Raising a lower bound with batches of operators: 6 electrons in 5 orbitals of formamidine with the three bonds at N1 each 16° out of plane

Formamidine (CH₄N₂, SMILES NC=N, with its heavy atoms numbered from the left), with the three bonds at N1 each 16° out of plane. Bond lengths in Å: N1–C 1.36; N1–H5 1.00. We keep 6 electrons in 5 delocalized RHF/cc-pVDZ orbitals, named by their main parts, and freeze the other 18. Filled in the mean field: 1 = σ(N1–C) + σ(N1–H5), 2 = σ(N1–C) − σ(N1–H5), 3 = sp(N1). Empty: 4 = σ*(N1–H5), 5 = σ*(N1–C).

Let a_p and b_p remove an up and a down electron from orbital p, and E_pq = a_p†a_q + b_p†b_q. Then H = Σ h_pq E_pq + ½ Σ (pq|rs) (E_pq E_rs − δ_qr E_ps) is defined by these rounded integrals, with h_pq = h_qp and (pq|rs) = (qp|rs) = (rs|pq). Any others are set to zero. That can drop small repulsion integrals, apart from their mean field, which we add to h. With that and the rounding, this H is only a model of the active space. Energies are in millihartree.
h11 = −3913, h22 = −3437, h33 = −3193, h44 = −2453, h55 = −2418, h12 = −13, h13 = −11, h14 = −417, h15 = −296, h23 = 12, h24 = 319, h25 = −343, h34 = 75, h35 = 23, h45 = 27
(11|11) = 706, (11|22) = 606, (11|33) = 571, (11|44) = 559, (11|55) = 615, (22|22) = 618, (22|33) = 530, (22|44) = 571, (22|55) = 551, (33|33) = 624, (33|44) = 488, (33|55) = 528, (44|44) = 627, (44|55) = 464, (55|55) = 662
(12|12) = 146, (13|13) = 80, (14|14) = 85, (15|15) = 84, (23|23) = 28, (24|24) = 100, (25|25) = 98, (34|34) = 30, (35|35) = 30, (45|45) = 47
(11|12) = 33, (11|13) = −14, (11|14) = 104, (11|15) = 65, (11|23) = −2, (11|24) = −69, (11|25) = 45, (11|34) = −17, (11|35) = 4, (11|45) = 26, (22|12) = −32, (22|13) = −9, (22|14) = 56, (22|15) = 45, (22|24) = −40, (22|25) = 61, (22|34) = −4, (22|35) = −12, (22|45) = −27, (33|12) = 4, (33|13) = 38, (33|14) = 91, (33|15) = 67, (33|23) = −8, (33|24) = −81, (33|25) = 93, (33|34) = −18, (33|35) = −3, (33|45) = −11, (44|12) = −95, (44|13) = −21, (44|14) = 56, (44|15) = 68, (44|23) = 13, (44|24) = 15, (44|25) = 48, (44|34) = 5, (44|35) = −25, (44|45) = −49, (55|12) = 98, (55|13) = −8, (55|14) = 60, (55|15) = 16, (55|23) = −11, (55|24) = −95, (55|25) = 32, (55|34) = −21, (55|35) = 20, (55|45) = 40
(12|14) = −11, (12|15) = −16, (12|23) = −5, (12|24) = −41, (12|25) = −20, (12|34) = −20, (12|35) = 32, (12|45) = 56, (13|14) = 2, (13|15) = 8, (13|23) = −4, (13|24) = −15, (13|25) = 25, (13|34) = 20, (13|35) = 14, (13|45) = −12, (14|15) = 37, (14|23) = −9, (14|24) = −59, (14|25) = 48, (14|34) = −16, (14|35) = −11, (14|45) = 12, (15|23) = 13, (15|24) = 7, (15|25) = 63, (15|34) = −12, (15|35) = −7, (15|45) = −17, (23|24) = 12, (23|25) = −2, (23|34) = −9, (23|35) = 9, (23|45) = −6, (24|25) = −36, (24|34) = 20, (24|35) = −7, (24|45) = −22, (25|34) = −12, (25|35) = −14, (25|45) = −32, (34|45) = −10, (35|45) = 12

E₀ is the lowest energy of this finite-basis H for 6 electrons with total spin 0. ⟨H⟩ is linear in the moments γ_pq = ⟨E_pq⟩ and Γ(pq|rs) = ⟨E_pq E_rs⟩ − δ_qr γ_ps, the spin-free one- and two-electron reduced density matrices (RDMs). As H is real, we can take the state to be real, with γ_pq = γ_qp and Γ(pq|rs) = Γ(rs|pq) = Γ(qp|sr). Minimizing ⟨H⟩ over all values of the moments that meet a chosen set of necessary conditions is a semidefinite program, and gives a lower bound (the variational 2-RDM method, or bootstrap).

Our operators are the excitations E_pq, the triplet excitations M_pq = √6 b_p†a_q, the singlet pairs S_pq = b_q a_p + b_p a_q, the triplet pairs T_pq = √6 a_q a_p, the hole pairs S† and T†, and c_p = √2 a_p and c†. The square roots only clear fractions. Averaging a state over all directions of its spin leaves γ and Γ unchanged, so we always do so, for trial states too. Then γ and Γ determine the averages of our operators' products.

The N-representability conditions that we impose are:
- Sum rules, two for the number of electrons and one for the total spin: Σ γ_pp = 6, Σ_r Γ(pq|rr) = 5γ_pq and Σ_r Γ(pr|rq) = −γ_pq.
- Box bounds: 0 ≤ γ_pp ≤ 2, 0 ≤ Γ(pp|qq) ≤ 4, and any other γ is within ±1 and Γ within ±2.
- ⟨A†A⟩ ≥ 0 for each single operator A above.
- The square O†O has ⟨O†O⟩ ≥ 0 for every real combination O of the operators in a chosen basis, so that their moment matrix ⟨A†B⟩ is positive semidefinite. It has a block for each type of operator, and the constant 1 counts as type E. Complete blocks give the P (S, T), Q (S†, T†) and G (E, M) conditions.

This H is small enough to diagonalize, so we do that first. To make a trial state, we take the main kets of the exact lowest state, and optimize and round their amplitudes. This trial state, which we don't normalize, gives an upper bound. In its kets, pq creates the singlet pair a_p†b_q† + a_q†b_p†, and pp creates a_p†b_p†.
ψ = 500|11 22 33⟩ − 29|11 33 44⟩ − 23|11 33 55⟩ − 17|22 33 44⟩ − 15|12 33 44⟩ − 15|22 33 55⟩ + 14|12 33 55⟩ − 9|11 22 44⟩ + 9|11 33 45⟩ − 8|11 22 55⟩ + 7|11 23 44⟩ − 7|22 33 45⟩ − 6|14 25 33⟩ − 5|13 22 44⟩ − 4|11 23 55⟩ + 4|12 33 45⟩ − 3|11 23 45⟩ − 3|13 22 45⟩ + 3|33 44 55⟩ − 2|13 22 55⟩
Its energy is U ≈ −12848.614, and its correlation energy, counted from its first ket, is 31. The orbitals hold 1.99, 1.98, 2.00, 0.02 and 0.01 electrons. By the gap we mean U minus the lower bound, and by a gain or loss a rise or fall of the lower bound. We also solve with complete blocks beforehand, and use that bound and E₀ to judge our progress and decide when to stop.

We start with these operators in the basis:
Complete blocks: E, M
The bound is then −12856.08.

For a large molecule, one solve for each operator is too slow, so here we add batches of up to 4. A candidate is an operator or small group that would give its block a negative eigenvalue at the minimizer, and its square is that of the lowest eigenvector. In each round we shortlist up to 80 candidates, by cheap estimates that use ψ. Choices are made before rounding, and ties or very near ties are broken arbitrarily. Gains, losses and computed bounds follow from the rounded gaps, so a very small gain or loss shows as zero. Moments, matrix entries, weights and other diagnostics are each rounded from unrounded values, so they can disagree in the last digits, or show as zero when small. Numbers are computed in floating point unless they are called proved. Proved bounds are rounded outwards, and the windows between them come from the printed numbers, as do percentages. By the minimizer we mean the optimal moments, taken near their analytic centre if they aren't unique.

If a square averages to −v at the minimizer, forcing it up to zero should raise the bound by about kv²/2, where k is its stiffness. A new operator often gains more than that, since it allows other squares too. One extra solve gives the stiffness of every square: 1/k = gᵀ(∇²Φ)⁻¹g, where g is the gradient of that average with respect to the independent moments, and Φ = −μ Σ log det is the interior-point solver's barrier, summed over the blocks and scalar inequalities, at the central path's point with μ = gap/200.

Candidates can overlap, if they push the minimizer the same way. With C_ij = g_iᵀ(∇²Φ)⁻¹g_j, the overlap of two is C_ij/√(C_ii C_jj), and a batch's joint estimate is the maximum of w·v − wᵀCw/2 over weights w ≥ 0. We fill batches in several ways: by violation per operator, by estimate per operator, by whatever adds most to the joint estimate per operator, and by estimate within each of the two most promising blocks, if that gives a full batch that is new. To offset the factors √6, we divide the violations in blocks M, T and T† by 3 before comparing them. We then solve again for each batch and keep the best. The gains of single candidates and pairs are shown only for comparison, and the pairs are mostly those with the lowest and highest overlaps.

The dual solution is a certificate: it writes ⟨H⟩ as the bound plus nonnegative terms, such as weighted squares. A term's slack is its value in ψ, so the slacks add up to the gap and show where the bound, or ψ, falls short. In a tight certificate, an operator's square can therefore have a large weight only if the operator nearly annihilates ψ. A certificate's split into squares isn't unique, so squares that we quote in different places can come from different splits.

Round 1. The gap is 7.47.
Terms with most slack, taking at most one from each block: the square of E45 + 0.74 E44 − 0.73 E25 − 0.73 + … with weight 53 has 1.3; the square of M35 + 0.55 M15 + 0.24 M12 + 0.19 M55 + … with weight 49 has 0.8.
The off-diagonal moments that lower the minimizer's energy most, relative to ψ, are Γ(25|25) = −0.16 (−0.09 in ψ; coefficient 98 in ⟨H⟩, counting every term with this moment), Γ(14|14) = −0.14 (−0.07 in ψ; coefficient 85 in ⟨H⟩), Γ(15|15) = −0.13 (−0.06 in ψ; coefficient 84 in ⟨H⟩) and Γ(24|24) = −0.17 (−0.11 in ψ; coefficient 100 in ⟨H⟩).
The candidates in any of the batches:
add | lowest eigenvector of the enlarged matrix | eigenvalue −v | eigenvector's square in ψ | k | kv²/2 | gain
S11, S22, S44, S55 | 0.7 S55 + 0.7 S44 + 0.1 S22 + 0.09 S11 | −0.047 | 0.020 | 1200 | 1.3 | 1.45
S22†, S33†, S44†, S55† | 0.7 S22† + 0.7 S33† + 0.1 S44† + 0.1 S55† | −0.063 | 0.022 | 920 | 1.8 | 2.69
Some pairs of them:
one | other | overlap | gain from both
S11, S22, S44, S55 | S22†, S33†, S44†, S55† | 0.29 | 3.19
The batches:
filled by | candidates | sum of estimates | joint estimate | gain
most violated | S22†, S33†, S44†, S55† | 1.8 | 1.8 | 2.69
highest estimates | S22†, S33†, S44†, S55† | 1.8 | 1.8 | 2.69
best joint estimate | S22†, S33†, S44†, S55† | 1.8 | 1.8 | 2.69
block S only | S11, S22, S44, S55 | 1.3 | 1.3 | 1.45
We keep S22†, S33†, S44† and S55†. To see why S22† and S55† go together, note that S22†|11 33 55⟩ = S55†|11 22 33⟩. These kets have amplitudes −23 and 500 in ψ, so they cancel in S22† + 0.046 S55†. Its square averages to 0.016 in ψ, against 0.024 for S22† alone. The new certificate has S55† in the square of S22† + 0.92 S33† + 0.1 S55† + 0.1 S44†, with weight 58, and its cross terms with S55† supply 22 of the coefficient 98 of Γ(25|25) in ⟨H⟩.

Round 2. The gap is 4.78.
Slack in each block or other part of the certificate, leaving out any that rounds to zero: E 2.72, M 1.47, S† 0.59.
The candidates in any of the batches:
add | eigenvector | −v | in ψ | k | kv²/2 | gain
S11† | 0.8 S11† + 0.5 S22† + 0.4 S33† + 0.1 S44† + … | −0.037 | 0.011 | 2400 | 1.6 | 1.86
S13† | 0.7 S22† + 0.6 S13† + 0.2 S33† + 0.06 S55† + … | −0.0082 | 0.0059 | 6400 | 0.22 | 0.23
S14† | 0.7 S33† + 0.7 S14† + 0.1 S22† + 0.03 S55† + … | −0.0042 | 0.0044 | 6900 | 0.06 | 0.06
S23† | 0.9 S23† − 0.4 S33† − 0.2 S22† − 0.04 S55† + … | −0.0027 | 0.0012 | 34000 | 0.12 | 0.24
S35† | 0.7 S33† + 0.7 S22† − 0.2 S35† + 0.07 S44† + … | −0.000052 | 0.0052 | 130000 | <0.01 | 0.00
S45† | S22† + 0.2 S33† + 0.07 S44† − 0.04 S45† + … | −0.0025 | 0.0023 | 50000 | 0.16 | 0.13
Some pairs of them:
one | other | overlap | gain from both
S11† | S23† | 0.19 | 1.92
S11† | S35† | −0.22 | 1.87
S13† | S23† | 0.22 | 0.35
S23† | S35† | −0.02 | 0.24
The batches:
filled by | candidates | sum of estimates | joint estimate | gain
most violated | S11†; S13†; S14†; S23† | 2.00 | 2.0 | 2.08
highest estimates | S11†; S13†; S45†; S23† | 2.10 | 1.8 | 2.17
best joint estimate | S11†; S14†; S13†; S35† | 1.88 | 2.0 | 2.08
We keep S11†, S13†, S23† and S45†. The new certificate has S45† in the square of S13† + 0.95 S33† + 0.52 S22† − 0.03 S45† + …, with weight 44.

Round 3. The gap is 2.608.
Terms with most slack: the square of E12 − 0.56 E44 + 0.52 E55 + 0.33 E45 + … with weight 277 has 0.7; the square of S33† + 0.76 S11† + 0.74 S22† + 0.42 S13† + … with weight 61 has 0.28.
The candidates in any of the batches:
add | eigenvector | −v | in ψ | k | kv²/2 | gain
S11, S22, S44, S55 | 0.7 S55 + 0.7 S44 + 0.08 S22 + 0.06 S11 | −0.012 | 0.0046 | 1300 | 0.094 | 0.100
S12† | 0.9 S12† − 0.3 S23† − 0.2 S22† + 0.2 S11† + … | −0.0023 | 0.00045 | 54000 | 0.14 | 0.245
S14†, S24†, S25† | 0.6 S14† + 0.5 S33† + 0.4 S25† − 0.4 S24† + … | −0.0034 | 0.0016 | 9100 | 0.053 | 0.165
T14†, T15†, T24†, T25† | 0.7 T14† + 0.4 T25† + 0.4 T15† − 0.4 T24† | −0.0053 | 0.00027 | 35000 | 0.49 | 0.496
T14†, T15†, T25† | 0.7 T15† + 0.6 T14† + 0.4 T25† | −0.0030 | 0.0010 | 33000 | 0.15 | 0.190
Some pairs of them:
one | other | overlap | gain from both
S11, S22, S44, S55 | S12† | 0.19 | 0.273
S11, S22, S44, S55 | T14†, T15†, T24†, T25† | −0.44 | 0.835
S12† | S14†, S24†, S25† | 0.13 | 0.345
The batches:
filled by | candidates | sum of estimates | joint estimate | gain
most violated | S11, S22, S44, S55 | 0.094 | 0.090 | 0.100
highest estimates | S12†; T14†, T15†, T25† | 0.29 | 0.28 | 0.424
best joint estimate | S12†; T14†, T15†, T25† | 0.29 | 0.28 | 0.424
block T† only | T14†, T15†, T24†, T25† | 0.49 | 0.50 | 0.496
block S† only | S12†; S14†, S24†, S25† | 0.193 | 0.18 | 0.345
We keep T14†, T15†, T24† and T25†. Since T25† puts an electron into the nearly full σ(N1–C) − σ(N1–H5), it nearly annihilates ψ, and its square averages to only 0.029 there. The new certificate has T25† in the square of T15† + 0.97 T14† + 0.79 T25† − 0.36 T24†, with weight 81, and its cross terms with T25† supply 127 of the coefficient 196 of Γ(12|55) in ⟨H⟩.

Round 4. The gap is 2.112.
The candidates in any of the batches:
add | eigenvector | −v | in ψ | k | kv²/2 | gain
S11, S22, S44, S55 | 0.7 S55 + 0.7 S44 + 0.08 S22 + 0.06 S11 | −0.025 | 0.0042 | 1300 | 0.41 | 0.339
S12† | 0.9 S12† − 0.3 S22† + 0.2 S11† − 0.2 S23† + … | −0.0016 | 0.00030 | 23000 | 0.029 | 0.063
S14†, S24†, S25† | 0.5 S11† + 0.5 S14† + 0.4 S33† − 0.4 S24† + … | −0.0030 | 0.0013 | 7600 | 0.034 | 0.059
Some pairs of them:
one | other | overlap | gain from both
S11, S22, S44, S55 | S12† | −0.06 | 0.376
S11, S22, S44, S55 | S14†, S24†, S25† | −0.23 | 0.423
S12† | S14†, S24†, S25† | −0.04 | 0.129
The batches:
filled by | candidates | sum of estimates | joint estimate | gain
most violated | S11, S22, S44, S55 | 0.41 | 0.40 | 0.339
highest estimates | S11, S22, S44, S55 | 0.41 | 0.40 | 0.339
best joint estimate | S11, S22, S44, S55 | 0.41 | 0.40 | 0.339
block S† only | S12†; S14†, S24†, S25† | 0.063 | 0.064 | 0.129
We keep S11, S22, S44 and S55.

Round 5. The gap is 1.773.
Slack by part: E 0.96, M 0.32, S 0.10, S† 0.15, T† 0.24.
The candidates in any of the batches:
add | eigenvector | −v | in ψ | k | kv²/2 | gain
S13 | 0.8 S55 + 0.6 S44 + 0.08 S22 − 0.021 S13 + … | −0.00088 | 0.0030 | 50000 | 0.019 | 0.021
S23 | 0.8 S55 + 0.6 S44 + 0.08 S22 + 0.007 S23 + … | −0.000081 | 0.0037 | 71000 | <0.001 | 0.001
S24 | 0.8 S55 + 0.6 S44 − 0.1 S24 + 0.08 S22 + … | −0.000088 | 0.0038 | 53000 | <0.001 | 0.001
S33 | 0.8 S55 + 0.6 S44 + 0.08 S22 + 0.03 S33 + … | −0.0048 | 0.0021 | 23000 | 0.26 | 0.130
S12† | 0.9 S12† − 0.3 S22† + 0.3 S11† + 0.2 S33† + … | −0.0017 | 0.00014 | 18000 | 0.026 | 0.037
S14†, S15†, S24†, S25† | 0.5 S14† + 0.5 S25† + 0.4 S11† − 0.4 S24† + … | −0.0054 | 0.0012 | 7600 | 0.11 | 0.114
S14†, S25† | 0.5 S14† + 0.5 S33† + 0.5 S11† + 0.4 S25† + … | −0.0028 | 0.0024 | 10000 | 0.039 | 0.058
T34† | 0.6 T34† − 0.5 T15† − 0.4 T25† − 0.3 T14† + … | −0.0027 | 0.00023 | 23000 | 0.084 | 0.145
T35† | 0.6 T35† − 0.5 T14† + 0.5 T24† + 0.2 T15† + … | −0.0020 | 0.00047 | 24000 | 0.048 | 0.068
Some pairs of them:
one | other | overlap | gain from both
S13 | S23 | 0.80 | 0.024
S23 | S24 | 0.81 | 0.003
S24 | S14†, S15†, S24†, S25† | −0.17 | 0.121
S12† | S14†, S25† | 0.05 | 0.091
The batches:
filled by | candidates | sum of estimates | joint estimate | gain
most violated | S33; S12†; S14†, S25† | 0.325 | 0.33 | 0.212
highest estimates | S33; T34†; T35†; S12† | 0.418 | 0.33 | 0.322
best joint estimate | S33; T34†; S14†, S25† | 0.383 | 0.36 | 0.304
block S only | S33; S13; S23; S24 | 0.279 | 0.26 | 0.160
block S† only | S14†, S15†, S24†, S25† | 0.11 | 0.11 | 0.114
We keep S33, S12†, T34† and T35†.

With 20 operators added, the bound is −12850.065 and the gap is 1.451. We stop here, because little is left to gain in this way.

Gains from completing one block: S → 0.157; S† → 0.182; T → 0.000; T† → 0.008.
Completing every block, which gives all of P, Q and G, would leave a gap of 1.171. Adding the T1 and T2 conditions as well, ⟨O†O + OO†⟩ ≥ 0 for every cubic O, would leave 0.152.

Call an orbital full if it holds over 1.5 electrons in ψ, empty if under 0.5, and otherwise half-full. This is what the bound loses when a whole class of operators is taken out of the basis, leaving aside the constant and any linear operators:
block | takes electrons from | puts them into | operators | loss
E | full | full | 9 | 3.25
E | empty | full | 6 | 32.4
E | full | empty | 6 | 32.1
E | empty | empty | 4 | 2.81
M | full | full | 9 | 0.320
M | empty | full | 6 | 2.33
M | full | empty | 6 | 2.09
M | empty | empty | 4 | 0.052
S | full, full | – | 3 | 0.528
S | empty, empty | – | 2 | 0.528
S† | – | full, full | 6 | 2.39
S† | – | empty, empty | 3 | 2.33
T† | – | empty, full | 6 | 0.804

The sum-of-squares certificate for the conditions that we chose, rounded to rational numbers and verified in exact arithmetic, proves E₀ ≥ −12850.065. These are some of its main squares:
weight | operator | slack
323 | E15 + 0.68 E25 + 0.39 E14 + 0.29 E24 + … | 0.07
294 | E24 − 0.68 E14 − 0.43 E25 + 0.17 E34 + … | 0.12
119 | T14† − 0.93 T24† + 0.42 T25† − 0.15 T34† + … | 0.10
55 | M24 − 0.58 M14 + 0.25 M34 + 0.14 M15 + … | 0.02
47 | M15 + 0.86 M25 + 0.5 M14 − 0.26 M34 + … | 0.03
42 | S11† + 0.83 S22† + 0.61 S33† + 0.1 S44† + … | 0.05
Since E15 puts an electron into the nearly full σ(N1–C) + σ(N1–H5), it nearly annihilates ψ, and its square averages to only 0.0039 there.
Note that S22†|11 33 44⟩ = S44†|11 22 33⟩. These kets have amplitudes −29 and 500 in ψ, so they cancel in S22† + 0.058 S44†. Its square averages to 0.011 in ψ, against 0.024 for S22† alone.

With the trial state, we have proved −12850.065 ≤ E₀ ≤ −12848.613, a window of 1.452, or 4.7% of ψ's correlation energy. Our earlier diagonalization gave E₀ ≈ −12848.766, so the lower bound is off by 1.299 and the upper by 0.153.